Three lower bounds compared for a well between two plateaus

(a) A particle on the line has H = −d²/dx² + V with V = −9 tanh³x + 12 tanh²x + (1/2) tanh x (ħ²/2m = 1). E₀ is its lowest energy. Bound E₀ by a solvable potential, by a factorization and by Temple's inequality.
(b) As in (a), with V = −9 tanh³x + 12 tanh²x + 9 tanh x.

Bounds are rounded outwards (lower ones down, upper ones up), and energy variances are rounded up. Gaps, percentages and ratios of misses come from the rounded numbers as printed.

(a) Put t = tanh x ∈ (−1, 1), so that t′ = 1 − t² and V = −9t³ + 12t² + t/2, which tends to 41/2 on the left and 7/2 on the right.

The Rosen–Morse potential V₀ = 15t²/4 − 3t/4 has levels eₙ = 15/4 − (3/2 − n)² − (9/64)/(3/2 − n)² while 3/2 − n > √6/4, and a continuum from 3. Since
  V − V₀ + 1/8 = −9t³ + 33t²/4 + 5t/4 + 1/8 = (t + 1/12)²(2421/256 − 9t) + (75/256)(t − 9/20)² ≥ 0
min–max gives E₀ ≥ 23/16 − 1/8 = 21/16.

For real W(x), integrating ‖ψ′ + Wψ‖² by parts gives H = A†A + U, with A = d/dx + W and U = V + W′ − W². As A†A ≥ 0, E₀ ≥ inf U, and a number lies under U if the difference can be written with no negative term. With W = kt² + bt + a, U = −k²t⁴ − (2bk + 2k + 9)t³ + (−2ak − b² − b + 12)t² + (−2ab + 2k + 1/2)t + b − a², and inf U is largest near a = −0.335, b = 2.62 and k = −1.29. For W = −31t²/25 + 13t/5 − 9/25,
  W′ = 62t³/25 − 13t²/5 − 62t/25 + 13/5 and W² = 961t⁴/625 − 806t³/125 + 4783t²/625 − 234t/125 + 81/625
  U = −961t⁴/625 − 9t³/125 + 1092t²/625 − 27t/250 + 1544/625
  U − 61/25 = (729/7600)(t − 76/135)² + t²(1 − t)(961t/625 + 1006/625) + 7919t²/190000 ≥ 0
so E₀ ≥ 61/25 = 2.44.

Let E₁ be the bottom of the rest of the spectrum. The Rosen–Morse potential V₀ = 6t² − 2t has levels eₙ = 6 − (2 − n)² − 1/(2 − n)² while 2 − n > 1, and a continuum from 4. Since
  V − V₀ + 1/2 = −9t³ + 6t² + 5t/2 + 1/2 = (1 − t)[9(t + 1/6)² + 1/4] ≥ 0
min–max gives E₁ ≥ 4 − 1/2 = 7/2. If E₁ ≥ ρ, then (H − E₀)(H − ρ) ≥ 0, so a state of mean energy η < ρ and variance σ² gives Temple's bounds η − σ²/(ρ − η) ≤ E₀ ≤ η.

For ψ = (1 − t/2)φ with φ = e^x·(sech x)^(5/2), (H − 3)ψ = (9t⁴/2 − 57t³/8 − t²/2 + 11t/4 − 1/2)φ. Averaging over the normalized φ², (n + 5)⟨tⁿ⁺¹⟩ = n⟨tⁿ⁻¹⟩ + 2⟨tⁿ⟩, so ⟨t⟩ = 2/5, ⟨t²⟩ = 3/10, ⟨t³⟩ = 1/5, ⟨t⁴⟩ = 13/80, ⟨t⁵⟩ = 1/8, ⟨t⁶⟩ = 17/160, ⟨t⁷⟩ = 7/80 and ⟨t⁸⟩ = 49/640. Then
  ‖ψ‖² = ⟨t²/4 − t + 1⟩ = 3/40 − 2/5 + 1 = 27/40
  (ψ, (H − 3)ψ) = ⟨−9t⁵/4 + 129t⁴/16 − 55t³/8 − 15t²/8 + 3t − 1/2⟩ = −9/32 + 1677/1280 − 11/8 − 9/16 + 6/5 − 1/2 = −267/1280
  ‖(H − 3)ψ‖² = ⟨81t⁸/4 − 513t⁷/8 + 2961t⁶/64 + 255t⁵/8 − 695t⁴/16 + 35t³/8 + 129t²/16 − 11t/4 + 1/4⟩ = 3969/2560 − 3591/640 + 50337/10240 + 255/64 − 1807/256 + 7/8 + 387/160 − 11/10 + 1/4 = 2301/10240
so η = 3 + (−267/1280)/(27/40) = 775/288 and σ² = (2301/10240)/(27/40) − (89/288)² < 0.238. Thus E₀ ≥ 775/288 − 0.238/(7/2 − 775/288) > 2.396.

So 2.440 ≤ E₀ ≤ 2.691, a gap of 30% of the binding energy (0.840 below the continuum at 7/2). Numerically (uncertified) E₀ ≈ 2.6599. On the same scale the lower bounds 1.312, 2.440 and 2.396 miss it by 160%, 26% and 31%, and the upper by 3.7%. Here the factorization comes 0.2639/0.2199 ≈ 1.2 times closer than Temple's inequality.

(b) Put t = tanh x ∈ (−1, 1), so that t′ = 1 − t² and V = −9t³ + 12t² + 9t, which tends to 12 on the left and 12 on the right.

The Rosen–Morse potential V₀ = 88t²/9 + 32t/9 has levels eₙ = 88/9 − (8/3 − n)² − (256/81)/(8/3 − n)² while 8/3 − n > 4/3, and a continuum from 56/9. Since
  V − V₀ + 4/3 = −9t³ + 20t²/9 + 49t/9 + 4/3 = (1 − t)[9(t + 61/162)² + 167/2916] ≥ 0
min–max gives E₀ ≥ 20/9 − 4/3 = 8/9.

With W = kt² + bt + a, U = −k²t⁴ − (2bk + 2k + 9)t³ + (−2ak − b² − b + 12)t² + (−2ab + 2k + 9)t + b − a², and inf U is largest near a = 1.02, b = 3.15 and k = −1.02. For W = −t² + 63t/20 + 1,
  W′ = 2t³ − 63t²/20 − 2t + 63/20 and W² = t⁴ − 63t³/10 + 3169t²/400 + 63t/10 + 1
  U = −t⁴ − 7t³/10 + 371t²/400 + 7t/10 + 43/20
  U − 3293/1620 = (t + 1/3)²[(1 − t)(t + 31/30) + 1/45] + 19t²/3600 ≥ 0
so E₀ ≥ 3293/1620 > 2.032.

The Rosen–Morse potential V₀ = 12t² + 2t has levels eₙ = 12 − (3 − n)² − 1/(3 − n)² while 3 − n > 1, and a continuum from 10. Since
  V − V₀ + 5/2 = −9t³ + 7t + 5/2 = 9(t + 1/2)²(1 − t) + (1/4)(t + 1) ≥ 0
min–max gives E₁ ≥ 31/4 − 5/2 = 21/4.

For ψ = φ = e^(−x) (sech x)^(7/2), (H − 5/2)ψ = (−9t³ − 15t²/4 + 2t)φ. Averaging over the normalized φ², (n + 7)⟨tⁿ⁺¹⟩ = n⟨tⁿ⁻¹⟩ − 2⟨tⁿ⟩, so ⟨t⟩ = −2/7, ⟨t²⟩ = 11/56, ⟨t³⟩ = −3/28, ⟨t⁴⟩ = 9/112, ⟨t⁵⟩ = −3/56 and ⟨t⁶⟩ = 19/448. Then
  (ψ, (H − 5/2)ψ) = ⟨−9t³ − 15t²/4 + 2t⟩ = 27/28 − 165/224 − 4/7 = −11/32
  ‖(H − 5/2)ψ‖² = ⟨81t⁶ + 135t⁵/2 − 351t⁴/16 − 15t³ + 4t²⟩ = 1539/448 − 405/112 − 3159/1792 + 45/28 + 11/14 = 115/256
so η = 5/2 − 11/32 = 69/32 and σ² = 115/256 − (11/32)² = 339/1024. Thus E₀ ≥ 69/32 − (339/1024)/(21/4 − 69/32) = 541/264 > 2.049.

So 2.049 ≤ E₀ ≤ 2.157, a gap of 3.1% of the zero-point energy (3.51). Numerically (uncertified) E₀ ≈ 2.1300. On the same scale the lower bounds 0.888, 2.032 and 2.049 miss it by 35%, 2.8% and 2.3%, and the upper by 0.77%. Here Temple's inequality comes 0.098/0.081 ≈ 1.2 times closer than the factorization.